Extinction rate of a population with double branching, coalescence and death by isolation

Each site of an infinite chain is empty (0) or holds a particle (1). Strings of adjacent sites change as follows:
1 → 0 at rate 1
010 → 111 at rate 1.5
11 → 10 and 11 → 01 at rate 1 each
010 → 000 at rate 0.5
Bound the gap α above the empty state: the supremum of the rates at which the mean particle number decays exponentially from every finite start.

Bounds are rounded outwards (lower ones down, upper ones up). The percentage width comes from the printed bounds.

Let [w] count the occurrences of a pattern w, with * for any site, and let a prime denote the expected rate of change. Empty sites can be eliminated, as in [10] = [1] − [11]. Then
[1]′ = 1.5[1] − 7[11] + 2.5[111]
[11]′ = 3[1] − 10[11] + 3[1*1] − 2[111] − 1.5[1*11] − 1.5[11*1] + 3[1111]
[111]′ = 1.5[1] − 3[11] + 3[1*1] − 8.5[111] − 2[1111] − 3[11*11] + 3[11111]

Lower bounds. These equations need not close. It is enough to find a combination F, at least a multiple of the particle number, with F′ ≤ −γF in every finite configuration; then α ≥ γ.
- F = [1] has F′ = 1.5[1] − 7[11] + 2.5[111]. On the configurations 1, 11, 101, 111, 1001, 1011, 1101, 1111, −F′/F is −1.50, 2.00, −1.50, 2.33, −1.50, 0.83, 0.83, 2.50. In general −F′ + 1.5F = 4.5[11] + 2.5[011] ≥ 0, which does not show decay.
- F = 2[1] − [11] = [1] + [01] has F′ = −4[11] − 3[1*1] + 7[111] + 1.5[1*11] + 1.5[11*1] − 3[1111]. On the configurations 1, 11, 101, 111, 1001, 1011, 1101, 1111, −F′/F is 0, 1.33, 0.75, 1.00, 0, 1.10, 1.10, 0.80. In general −F′ = 2.5[011] + 1.5[101] + 1.5[0011] + 1.5[0101] ≥ 0, which does not show decay.
- F = 20[1] − 17[11] + 7[111] = 10[1] + 3[01] + 7[010] has F′ = −10.5[1] + 9[11] − 30[1*1] + 24.5[111] + 25.5[1*11] + 25.5[11*1] − 65[1111] − 21[11*11] + 21[11111]. On the configurations 1, 11, 101, 111, 1001, 1011, 1101, 1111, −F′/F is 0.53, 0.52, 1.28, 0.58, 0.53, 0.63, 0.63, 0.93. In general −F′ − 0.52F = 0.02[1] + 0.08[010] + 1.78[111] + 4.5[0101] + 4.5[1010] + 14[1111] + 21[01010] ≥ 0, so α ≥ 0.52.

Upper bounds. Ending the process once its particles span more than 3 sites only speeds the decay. The shapes 1, 11, 101, 111 then have the generator G = [[−3,0,0,1.5], [4,−4,0,0], [3,0,−6,0], [0,4,3,−7]]. The vector f = (36, 50, 22, 45) has −Gf = (40.5, 56, 24, 49) ≤ 1.13f, so α ≤ 1.13. Widths 2, 4, 6, 9, 12 with f optimized give 3.00, 0.830, 0.716, 0.6887, 0.68574 (the last in 3 s).

An F with F′ ≥ −γF likewise gives α ≤ γ. Linear programs over the patterns up to each length, verified in integers, give:
length | α ≥ | α ≤ | seconds
1 | fails (≈ −1.5) | 3.00 | 0.2
2 | none | 1.38 | 0.2
3 | 0.535 | 1.02 | 0.2
4 | 0.653 | 0.822 | 0.2
5 | 0.6803 | 0.741 | 0.3
6 | 0.6843 | 0.709 | 0.6
8 | 0.68536 | 0.6902 | 12

So 0.68536 ≤ α ≤ 0.68574, a width of 0.055% of the upper bound. Of the lengths tried, 3 is the first to prove exponential extinction.